Moment hierarchy for the spin-1 Heisenberg model on an eight-coordinated hexagonal net, J = (1, 1, 1)

Spins 1 sit on an infinite eight-coordinated hexagonal net. Its 3D cell has six sites (A1 to A6), and A6(1,1,0) is A6 shifted by (1,1,0) cells. Each cell's 24 bonds form three symmetry classes:
class 1, J₁ = 1: A1–A6, A1–A6(1,1,0), A2–A4, A2–A4(−1,0,0), A3–A5, A3–A5(0,−1,0) (making chains)
class 2, J₂ = 1: A1–A2, A1–A2(1,1,0), A1–A3, A1–A3(0,1,0), A2–A3(0,0,1), A2–A3(−1,0,1), A4–A5(0,0,1), A4–A5(0,−1,1), A4–A6, A4–A6(1,0,0), A5–A6, A5–A6(1,1,0) (making separate nets)
class 3, J₃ = 1: A1–A6(1,0,0), A1–A6(0,1,0), A2–A4(0,1,0), A2–A4(−1,−1,0), A3–A5(1,0,0), A3–A5(−1,−1,0) (making chains)
H = Σ J Sᵢ·Sⱼ counts each bond once, with ħ = 1. Bound the ground-state energy per site, e.

Bounds and proved ranges are rounded outwards (lower ends down, upper ends up), and a tiny safety margin can shift even round values. Gaps and percentages come from the printed numbers.

Let c₁, c₂, c₃ be the means of ⟨S·S⟩ over each class. Then e = c₁ + 2c₂ + c₃. Squares give a first bound. Their four-spin terms cancel by S×S = iS, and an unbonded pair is given its extreme S·S.
Let S be A1's spin, and L₁ the sum over A6, A6(1,1,0), L₂ the sum over A2, A2(1,1,0), A3, A3(0,1,0) and L₃ the sum over A6(1,0,0), A6(0,1,0). For U = −9S − L₁ − L₂ − L₃ + iS×(L₁ + L₂ + L₃) and V = 9 + S·(L₁ + L₂ + L₃),
  0 ≤ U†·U + V² = 243 + 51S·L₁ + 51S·L₂ + 51S·L₃ + 3L₁² + 6L₁·L₂ + 6L₁·L₃ + 3L₂² + 6L₂·L₃ + 3L₃².
On average S·L₁ = 2c₁, S·L₂ = 4c₂, S·L₃ = 2c₃, L₁² ≤ 6, L₁·L₂ ≤ 8, L₁·L₃ ≤ 4, L₂² ≤ 20, L₂·L₃ ≤ 8 and L₃² ≤ 6, so 102c₁ + 204c₂ + 102c₃ ≥ −459.
Multiplying by 0.009804 gives e ≥ −4.50004 + R, with the remainder R = −0.000008 c₁ − 0.00002 c₂ − 0.000008 c₃ (rounded away from zero). Since c₁ ≤ 1, c₂ ≤ 1 and c₃ ≤ 1, R ≥ −0.00004. So e ≥ −4.5001.

Any state bounds e from above. These repeat a unit along the given cell vectors, perhaps with commuting or disjoint gates on top, so that interval arithmetic can evaluate them on the infinite lattice.
optimized unit | repeated by | e ≤
twelve unentangled spins | (1,0,0) (0,1,0) (0,0,2) | −4 + 10⁻⁶
twelve spins with 48 commuting gates exp(−iθSᶻSᶻ), one a bond, in local axes | (1,0,0) (0,1,0) (0,0,2) | −4.2576
two 10-site and one 4-site cluster | (1,2,0) (1,0,0) (0,0,2) | −4.0991
two 10-site and one 4-site cluster joined by seven 3-site and one 2-site gate | (1,2,0) (1,0,0) (0,0,2) | −4.1468

The matrix ⟨P†Q⟩ over any list of operators is positive semidefinite in every state. A ground state averaged over symmetries keeps its energy, so entries can be equated under translations and 12 point operations, and many vanish or coincide by spin symmetries and time reversal. Optimizing over the remaining entries, or moments, is a semidefinite program, whose dual certificate is verified in interval arithmetic. The list is centred on A1, with 1 included, and reach is the sum of an operator's sites' distances from the centre, in bonds. For example, with A1, A6, A2 as sites 0 to 2, the matrix's real part, summed over components, includes
P \ Q | S₀ | S₁ | S₂ | iS₀×S₁ | iS₀×S₂
S₀ | 2 | c₁ | c₂ | −c₁ | −c₂
S₁ | c₁ | 2 | ⟨S₁·S₂⟩ | c₁ | 0
S₂ | c₂ | ⟨S₁·S₂⟩ | 2 | 0 | c₂
iS₀×S₁ | −c₁ | c₁ | 0 | 4 − c₁ − ⟨(S₀·S₁)²⟩ | 2⟨S₁·S₂⟩ − Re⟨(S₀·S₁)(S₀·S₂)⟩
iS₀×S₂ | −c₂ | 0 | c₂ | 2⟨S₁·S₂⟩ − Re⟨(S₀·S₁)(S₀·S₂)⟩ | 4 − c₂ − ⟨(S₀·S₂)²⟩

rung | operators added (how many) | moments | e ≥ | relative gap to −4.2576 | uncertified c₁, c₂, c₃ | seconds
1 | Sᵢ to reach 1 (9) | 15 | −8.0001 | 88% | −2.00, −2.00, −2.00 | <0.1
2 | Sᵢ·Sⱼ on bonds to reach 3 (64) | 423 | −8.0001 | 88% | −2.00, −2.00, −2.00 | <0.1
3 | Sᵢ×Sⱼ on bonds to reach 1 (8) | 423 | −5.0663 | 19% | −1.27, −1.27, −1.27 | <0.1
4 | rank-2 SᵢSⱼ on bonds to reach 1 (8) | 423 | −5.0663 | 19% | −1.27, −1.27, −1.27 | <0.1
5 | three-spin products to reach 2 (112) | 1397 | −4.5001 | 5.7% | −1.12, −1.12, −1.12 | 2
6 | Sᵢ to reach 2 (40); Sᵢ·Sⱼ on bonds to reach 5 (256); Sᵢ×Sⱼ on bonds to reach 3 (64); rank-2 SᵢSⱼ on bonds to reach 3 (64) | 4382 | −4.4115 | 3.6% | −1.10, −1.10, −1.10 | 20
Rank 2 is the symmetric traceless part of the tensor product. Three-spin products live on connected triples, as Sᵢ(Sⱼ·Sₖ) and Sᵢ·(Sⱼ×Sₖ). The levels of a four-arm star require 4c₂ ≥ −5, but rungs 1, 2, 3 and 4 have −8.00, −8.00, −5.08 and −5.08. Rung 5 has −4.48.

Starting from rung 5's −4.5001, each group of operators is either dropped or extended by one shell, and the extensions' gains were used to choose rung 6:
operators | e ≥ if dropped | next reach (how many) | moments | e ≥ if extended
Sᵢ | −5.0812 | 2 (40) | 2237 | −4.4957
Sᵢ·Sⱼ on bonds | −4.6087 | 5 (256) | 2964 | −4.4889
Sᵢ×Sⱼ on bonds | −7.0023 | 3 (64) | 1975 | −4.5001
rank-2 SᵢSⱼ on bonds | −4.5001 | 3 (64) | 1975 | −4.5001
three-spin products | −5.0663 | not run | – | –
Dropping Sᵢ×Sⱼ on bonds costs most, 2.5022 or 1032% of that rung's gap. Of the extensions that were run, that of Sᵢ·Sⱼ on bonds gains most, 0.0112 or 4.6% of that rung's gap.

Rung 6 raises the −4.5001 worked out above to −4.4115, with a separate certificate that isn't printed. So −4.4115 ≤ e ≤ −4.2576, which is 0.2576 to 0.4115 below the unentangled state's −4. Quantum Monte Carlo on 864 sites at temperature 1/20 gives an uncertified −4.2931 ± 0.0009, 77% of the way from the lower bound to the upper. Minimizing and maximizing a mean under rung 5 and e ≤ −4.2576 bounds it too.
symmetry-averaged mean | rung 6, uncertified | best trial state | proved range
c₁ | −1.104 | −1.064 | −1.350 to −0.787
c₂ | −1.102 | −1.064 | −1.232 to −0.897
c₃ | −1.103 | −1.064 | −1.351 to −0.786
S·S on A1–A5 (2 steps) | 0.997 | not run | ≥ 0.558
S·S on A1–A4 (2 steps) | 0.997 | not run | ≥ 0.631
S·S on A1–A2(1,0,0) (3 steps) | −0.961 | not run | not run
S·S on A1–A5(0,0,1) (3 steps) | −0.953 | not run | not run

At other values of J₃, rung 5 and a state with commuting gates, its repeating unit and angles chosen afresh for each row, give these bounds, beside the rung's uncertified means:
J₃ | e ≥ | e ≤ | relative gap | c₁ | c₂ | c₃ | S·S on A1–A5
0.25 | −3.7118 | −3.4947 | 6.2% | −1.16 | −1.16 | −0.96 | 1.00
0.5 | −3.9607 | −3.7402 | 5.9% | −1.15 | −1.15 | −1.03 | 1.00
0.75 | −4.2243 | −3.9950 | 5.7% | −1.14 | −1.14 | −1.08 | 1.00
1.25 | −4.7862 | −4.5269 | 5.7% | −1.11 | −1.11 | −1.16 | 1.00
1.5 | −5.0809 | −4.8018 | 5.8% | −1.10 | −1.10 | −1.19 | 1.00
2 | −5.6911 | −5.3656 | 6.1% | −1.07 | −1.07 | −1.24 | 1.00